A lower bound worked in full for HSiPH⁻, (4e, 4o)

The model geometry is planar Cs, with these bond lengths in Å: Si–P 2.15; Si–H1 1.56; P–H2 1.45. Angles: H1–Si–P 94°, H2–P–Si 95°. Dihedral: H1–Si–P–H2 180°. H is the Coulomb Hamiltonian of 4 electrons in the 4 natural orbitals of a ¹A′ CASSCF/cc-pVDZ solution, with 14 inner orbitals (12 a′, 2 a″) kept full.

Orbitals (Cs labels; main atomic weights):
1 (a′): σ(Si–H1); H1 1s 57%, Si 3p 39%
2 (a″): π(Si–P); P 3p 66%, Si 3p 33%
3 (a″): π*(Si–P); Si 3p 63%, P 3p 34%
4 (a′): σ*(Si–H1); Si 3p 44%, H1 1s 39%

With E_pq = Σ_σ a†_pσ a_qσ, and leaving out the constant energy of the nuclei and inner orbitals, H = Σ h_pq E_pq + ½ Σ (pq|rs)(E_pq E_rs − δ_qr E_ps). The integrals below, rounded to whole millihartrees (mEh), define this finite model, whose lower bounds say nothing about the continuum. Those not related to them by permutation symmetry are zero.
h₁₁ = −1232, h₂₂ = −865, h₃₃ = −719, h₄₄ = −621, h₁₄ = 74, h₂₃ = −42
(11|11) = 527, (22|22) = 324, (33|33) = 304, (44|44) = 530, (11|22) = 228, (11|33) = 251, (11|44) = 509, (22|33) = 298, (22|44) = 235, (33|44) = 261
(12|12) = 4, (13|13) = 8, (14|14) = 132, (23|23) = 81, (24|24) = 5, (34|34) = 11
(11|14) = −113, (11|23) = 47, (12|13) = 5, (12|24) = 4, (12|34) = 5, (13|24) = 5, (13|34) = 8, (14|22) = 21, (14|23) = 8, (14|33) = 25, (14|44) = −119, (22|23) = −38, (23|33) = −7, (23|44) = 51, (24|34) = 7

Enclose its lowest singlet energy E by a trial state and a certificate short enough to check.

Energy bounds are rounded outwards (lower ones down, upper ones up), and floors on eigenvalues and the certificate's constant are rounded down. Gaps come from the printed energies.

The determinant Φ with occupations |2200⟩ has E₀ = 2h₁₁ + 2h₂₂ + (11|11) + (22|22) + 4(11|22) − 2(12|12) = −2439. These orthogonal functions have its spin:
E₃₂²Φ/2, with coupling to Φ (23|23) = 81, lies −2h₂₂ + 2h₃₃ − (22|22) + (33|33) − 4(11|22) + 4(11|33) + 2(12|12) − 2(13|13) = 356 above it
E₄₁²Φ/2, with coupling to Φ (14|14) = 132, lies −2h₁₁ + 2h₄₄ − (11|11) + (44|44) − 4(11|22) + 4(22|44) + 2(12|12) − 2(24|24) = 1251 above it
E₃₁²E₄₂²Φ/4, with coupling to Φ 0
On Φ and these, H − E₀ has the lower triangle [0; 81, 356; 132, 0, 1251; 0, 132, 81, 1615]. The coefficients 1, −0.22, −0.1, 0.02 give E ≤ −2439 − 33.1392/1.0588 ≤ −2470.29. Full CI, which is numerically exact, gives E ≤ −2470.642, so the correlation energy E₀ − E is 31.642 mEh.

On 4 electrons, H is a sum over pairs of K = (h + h′)/3 + v, where h and h′ act on the pair's two electrons and v is their repulsion. A singlet has on average 3 singlet and 3 triplet pairs. Each costs at least K's lowest eigenvalue for its spin (the D condition). The normalized pair 11 has 2×(−1232)/3 + 527 = −294.3, and 12 has (−1232 − 865)/3 + 228 ± 4. Here are K's blocks, as rounded lower triangles, each with a floor on its eigenvalues that was proved by exact elimination.
Singlet 11, 14, 22, 23, 33, 44: [−294.3; −124.9, 23.3; 4.0, 5.7, −252.7; 7.1, 10.0, −73.5, −149.0; 8.0, 11.3, 81.0, −29.7, −175.3; 132.0, −133.4, 5.0, 9.9, 11.0, 116.0] ≥ −354.9
Singlet 12, 13, 24, 34: [−467.0; 38.0, −391.3; 49.7, 13.0, −255.3; 13.0, 57.7, 44.0, −174.7] ≥ −491.0
Triplet 12, 13, 24, 34: [−475.0; 28.0, −407.3; −41.7, −3.0, −265.3; −3.0, −41.7, 30.0, −196.7] ≥ −492.5
Triplet 14: at least −240.7
Triplet 23: −311.0
So E ≥ −3×491.0 − 3×492.5 = −2950.5, a gap of 1517% of the correlation energy.

Holes give the Q condition. The full shell has the Fock elements F₁₁ = −1232 + 527 + 2×228 − 4 + 2×251 − 8 + 2×509 − 132 = 1127, F₂₂ = −865 + 324 + 2×228 − 4 + 2×298 − 81 + 2×235 − 5 = 891, F₃₃ = −719 + 304 + 2×251 − 8 + 2×298 − 81 + 2×261 − 11 = 1105, F₄₄ = −621 + 530 + 2×509 − 132 + 2×235 − 5 + 2×261 − 11 = 1771, F₁₄ = −78 and F₂₃ = 97, and the energy tr(h + F) = 1457. Its 4 holes have −F for h and the same repulsion, and form 3 singlet and 3 triplet pairs.
Singlet 11, 14, 22, 23, 33, 44: [−224.3; −123.0, −325.0; 4.0, 5.7, −270.0; 7.1, 10.0, −99.5, −286.3; 8.0, 11.3, 81.0, −55.6, −432.7; 132.0, −131.5, 5.0, 9.9, 11.0, −650.7] ≥ −714.4
Singlet 12, 13, 24, 34: [−440.7; 19.7, −485.0; 51.0, 13.0, −647.3; 13.0, 59.0, 25.7, −686.7] ≥ −710.6
Triplet 12, 13, 24, 34: [−448.7; 9.7, −501.0; −43.0, −3.0, −657.3; −3.0, −43.0, 11.7, −708.7] ≥ −719.4
Triplet 14: −589.0
Triplet 23: at least −448.4
So E ≥ 1457 − 3×714.4 − 3×719.4 = −2844.4, a gap of 1181%.

Subtracting squares first does better. Let γ_pq = ⟨E_pq⟩ and Γ_pq,rs = Σ_στ ⟨a†_pσ a†_qτ a_sτ a_rσ⟩ = Γ_qp,sr = Γ_rs,pq in a real state, so that ⟨H⟩ = Σ h_pq γ_pq + ½ Σ (pr|qs) Γ_pq,rs. ‖B‖² is ⟨B†B⟩ summed over any spin components, P†_pq = a†_p↑a†_q↓ + a†_q↑a†_p↓ (one term if p = q), and σ_pq = a†_p σ a_q with Pauli's matrices.
s₁ = ‖P†₁₁ − 0.75P†₁₄ + 0.1P†₄₄‖² = 2.135 − 1.5625γ₁₁ − 0.5725γ₄₄ + 1.65γ₁₄ + 0.5Γ₁₁,₁₁ + 0.5625Γ₁₄,₁₄ + 0.5625Γ₁₄,₄₁ + 0.005Γ₄₄,₄₄ − 1.5Γ₁₁,₁₄ + 0.1Γ₁₁,₄₄ − 0.15Γ₁₄,₄₄
s₂ = ‖P†₂₂ − 0.63P†₂₃ + 0.22P†₃₃‖² = 1.8422 − 1.3969γ₂₂ − 0.4453γ₃₃ + 1.5372γ₂₃ + 0.5Γ₂₂,₂₂ + 0.3969Γ₂₃,₂₃ + 0.3969Γ₂₃,₃₂ + 0.0242Γ₃₃,₃₃ − 1.26Γ₂₂,₂₃ + 0.22Γ₂₂,₃₃ − 0.2772Γ₂₃,₃₃
s₃ = ‖P†₂₂ + 0.22P†₃₃ + 0.04P†₁₁ + 0.03P†₄₄‖² = 1.0509 − 0.0016γ₁₁ − γ₂₂ − 0.0484γ₃₃ − 0.0009γ₄₄ + 0.0008Γ₁₁,₁₁ + 0.5Γ₂₂,₂₂ + 0.0242Γ₃₃,₃₃ + 0.00045Γ₄₄,₄₄ + 0.04Γ₁₁,₂₂ + 0.0088Γ₁₁,₃₃ + 0.0012Γ₁₁,₄₄ + 0.22Γ₂₂,₃₃ + 0.03Γ₂₂,₄₄ + 0.0066Γ₃₃,₄₄
s₄ = ‖σ₁₄ − 0.11σ₄₁ − 0.02σ₃₂‖² = 0.0363γ₁₁ + 0.0012γ₂₂ + 3γ₄₄ − 2.0242Γ₁₄,₁₄ − 1.0121Γ₁₄,₄₁ − 0.0008Γ₂₃,₂₃ − 0.0004Γ₂₃,₃₂ + 0.66Γ₁₁,₄₄ + 0.08Γ₁₂,₃₄ + 0.04Γ₁₂,₄₃ − 0.0088Γ₁₃,₂₄ − 0.0044Γ₁₃,₄₂
s₅ = ‖E₁₃ + 0.64E₁₂ + 0.54E₄₃‖² = 0.4096γ₂₂ + 1.2916γ₃₃ + 1.28γ₂₃ + 0.4096Γ₁₂,₂₁ + Γ₁₃,₃₁ + 0.2916Γ₃₄,₄₃ + 1.28Γ₁₂,₃₁ + 0.6912Γ₁₃,₂₄ + 1.08Γ₁₃,₃₄
s₆ = ‖P†₁₁ + 0.1P†₄₄ + 0.05P†₃₃ − 0.05P†₂₂‖² = 1.015 − γ₁₁ − 0.0025γ₂₂ − 0.0025γ₃₃ − 0.01γ₄₄ + 0.5Γ₁₁,₁₁ + 0.00125Γ₂₂,₂₂ + 0.00125Γ₃₃,₃₃ + 0.005Γ₄₄,₄₄ − 0.05Γ₁₁,₂₂ + 0.05Γ₁₁,₃₃ + 0.1Γ₁₁,₄₄ − 0.0025Γ₂₂,₃₃ − 0.005Γ₂₂,₄₄ + 0.005Γ₃₃,₄₄
s₇ = ‖E₁₄ + 0.11E₄₁ + 0.06E₂₃ + 0.04E₃₂‖² = 0.0121γ₁₁ + 0.0016γ₂₂ + 0.0036γ₃₃ + γ₄₄ + 1.0121Γ₁₄,₄₁ + 0.0052Γ₂₃,₃₂ + 0.22Γ₁₁,₄₄ + 0.0932Γ₁₂,₄₃ + 0.1288Γ₁₃,₄₂ + 0.0048Γ₂₂,₃₃
s₈ = ‖E₂₄ + 0.53E₂₁‖² = 0.2809γ₁₁ + γ₄₄ + 1.06γ₁₄ + 0.2809Γ₁₂,₂₁ + Γ₂₄,₄₂ + 1.06Γ₁₂,₂₄
s₉ = ‖E₂₃ + 0.22E₃₂ − 0.07E₁₄ + 0.02E₄₁‖² = 0.0004γ₁₁ + 0.0484γ₂₂ + γ₃₃ + 0.0049γ₄₄ + 0.0053Γ₁₄,₄₁ + 1.0484Γ₂₃,₃₂ − 0.0028Γ₁₁,₄₄ + 0.0092Γ₁₂,₄₃ − 0.1312Γ₁₃,₄₂ + 0.44Γ₂₂,₃₃

In ⟨H⟩ − 161.3s₁ − 120.8s₂ − 88s₃ − 107.4s₄ − 7s₅ − 16s₆ − 110s₇ − 6.5s₈ − 3s₉, these coefficients change:
constant: −2.135×161.3 − 1.8422×120.8 − 1.0509×88 − 1.015×16 ≥ −675.64
γ₁₁: −1232 + 1.5625×161.3 + 0.0016×88 − 0.0363×107.4 + 16 − 0.0121×110 − 0.2809×6.5 − 0.0004×3 ≈ −970.88
γ₂₂: −865 + 1.3969×120.8 + 88 − 0.0012×107.4 − 0.4096×7 + 0.0025×16 − 0.0016×110 − 0.0484×3 ≈ −611.53
γ₃₃: −719 + 0.4453×120.8 + 0.0484×88 − 1.2916×7 + 0.0025×16 − 0.0036×110 − 3 ≈ −673.35
γ₄₄: −621 + 0.5725×161.3 + 0.0009×88 − 3×107.4 + 0.01×16 − 110 − 6.5 − 0.0049×3 ≈ −967.13
γ₁₄: 148 − 1.65×161.3 − 1.06×6.5 ≈ −125.04
γ₂₃: −84 − 1.5372×120.8 − 1.28×7 ≈ −278.65
Γ₁₁,₁₁: 263.5 − 0.5×161.3 − 0.0008×88 − 0.5×16 ≈ 174.78
Γ₁₂,₂₁: 4 − 0.4096×7 − 0.2809×6.5 ≈ −0.69
Γ₁₃,₃₁: 8 − 7 = 1
Γ₁₄,₁₄: 509 − 0.5625×161.3 + 2.0242×107.4 ≈ 635.67
Γ₁₄,₄₁: 132 − 0.5625×161.3 + 1.0121×107.4 − 1.0121×110 − 0.0053×3 ≈ 38.62
Γ₂₂,₂₂: 162 − 0.5×120.8 − 0.5×88 − 0.00125×16 = 57.58
Γ₂₃,₂₃: 298 − 0.3969×120.8 + 0.0008×107.4 ≈ 250.14
Γ₂₃,₃₂: 81 − 0.3969×120.8 + 0.0004×107.4 − 0.0052×110 − 1.0484×3 ≈ 29.38
Γ₂₄,₄₂: 5 − 6.5 = −1.5
Γ₃₃,₃₃: 152 − 0.0242×120.8 − 0.0242×88 − 0.00125×16 ≈ 146.93
Γ₃₄,₄₃: 11 − 0.2916×7 ≈ 8.96
Γ₄₄,₄₄: 265 − 0.005×161.3 − 0.00045×88 − 0.005×16 ≈ 264.07
Γ₁₁,₁₄: −226 + 1.5×161.3 = 15.95
Γ₁₁,₂₂: 4 − 0.04×88 + 0.05×16 = 1.28
Γ₁₁,₃₃: 8 − 0.0088×88 − 0.05×16 ≈ 6.43
Γ₁₁,₄₄: 132 − 0.1×161.3 − 0.0012×88 − 0.66×107.4 − 0.1×16 − 0.22×110 + 0.0028×3 ≈ 19.09
Γ₁₂,₂₄: 8 − 1.06×6.5 = 1.11
Γ₁₂,₃₁: 10 − 1.28×7 = 1.04
Γ₁₂,₃₄: 10 − 0.08×107.4 ≈ 1.41
Γ₁₂,₄₃: 16 − 0.04×107.4 − 0.0932×110 − 0.0092×3 ≈ 1.42
Γ₁₃,₂₄: 10 + 0.0088×107.4 − 0.6912×7 ≈ 6.11
Γ₁₃,₃₄: 16 − 1.08×7 = 8.44
Γ₁₃,₄₂: 16 + 0.0044×107.4 − 0.1288×110 + 0.1312×3 ≈ 2.7
Γ₁₄,₄₄: −238 + 0.15×161.3 ≈ −213.81
Γ₂₂,₂₃: −76 + 1.26×120.8 ≈ 76.21
Γ₂₂,₃₃: 81 − 0.22×120.8 − 0.22×88 + 0.0025×16 − 0.0048×110 − 0.44×3 ≈ 33.26
Γ₂₂,₄₄: 5 − 0.03×88 + 0.005×16 = 2.44
Γ₂₃,₃₃: −14 + 0.2772×120.8 ≈ 19.49
Γ₃₃,₄₄: 11 − 0.0066×88 − 0.005×16 ≈ 10.34
Sharing each, unrounded, among its equal moments gives new integrals, and a new K.
Singlet 11, 14, 22, 23, 33, 44: [−297.70; −18.19, 28.28; 1.28, 5.66, −292.53; 7.07, 10.00, −11.79, −148.77; 6.43, 11.31, 33.26, −51.90, −155.04; 19.09, −180.65, 2.44, 9.90, 10.34, −116.61] ≥ −300.49
Singlet 12, 13, 24, 34: [−300.17; 1.08, −296.08; 0.72, 4.40, −292.72; 1.42, 8.38, 11.56, −276.87] ≥ −300.50
Triplet 12, 13, 24, 34: [−298.78; 0.04, −298.08; 0.39, 1.70, −289.72; −0.01, 0.06, −2.44, −294.78] ≥ −298.81
Triplet 14: at least −48.96
Triplet 23: at least −207.54
So E ≥ −675.64 − 3×300.50 − 3×298.81 = −2473.57, a gap of 9.3%, and with the short trial state −2473.57 ≤ E ≤ −2470.29.

What each square buys, with the weights optimized afresh each time:
square | E ≥ with those up to it | E ≥ with all but it
s₁ | −2690 | −2618.9
s₂ | −2540.7 | −2580.6
s₃ | −2511.3 | −2511.0
s₄ | −2488.0 | −2496.0
s₅ | −2482.0 | −2480.7
s₆ | −2479.0 | −2479.2
s₇ | −2475.5 | −2478.8
s₈ | −2473.3 | −2475.4
s₉ | −2473.1 | −2473.3

A semidefinite program over all squares of aa, a†a† and a†a (DQG) certifies −2471.137 (a gap of 1.6%, in 0.02 s). Adding T1 and T2′, the sums of two squares of cubic operators whose three-electron terms cancel, gives −2470.643 (within 0.002 mEh).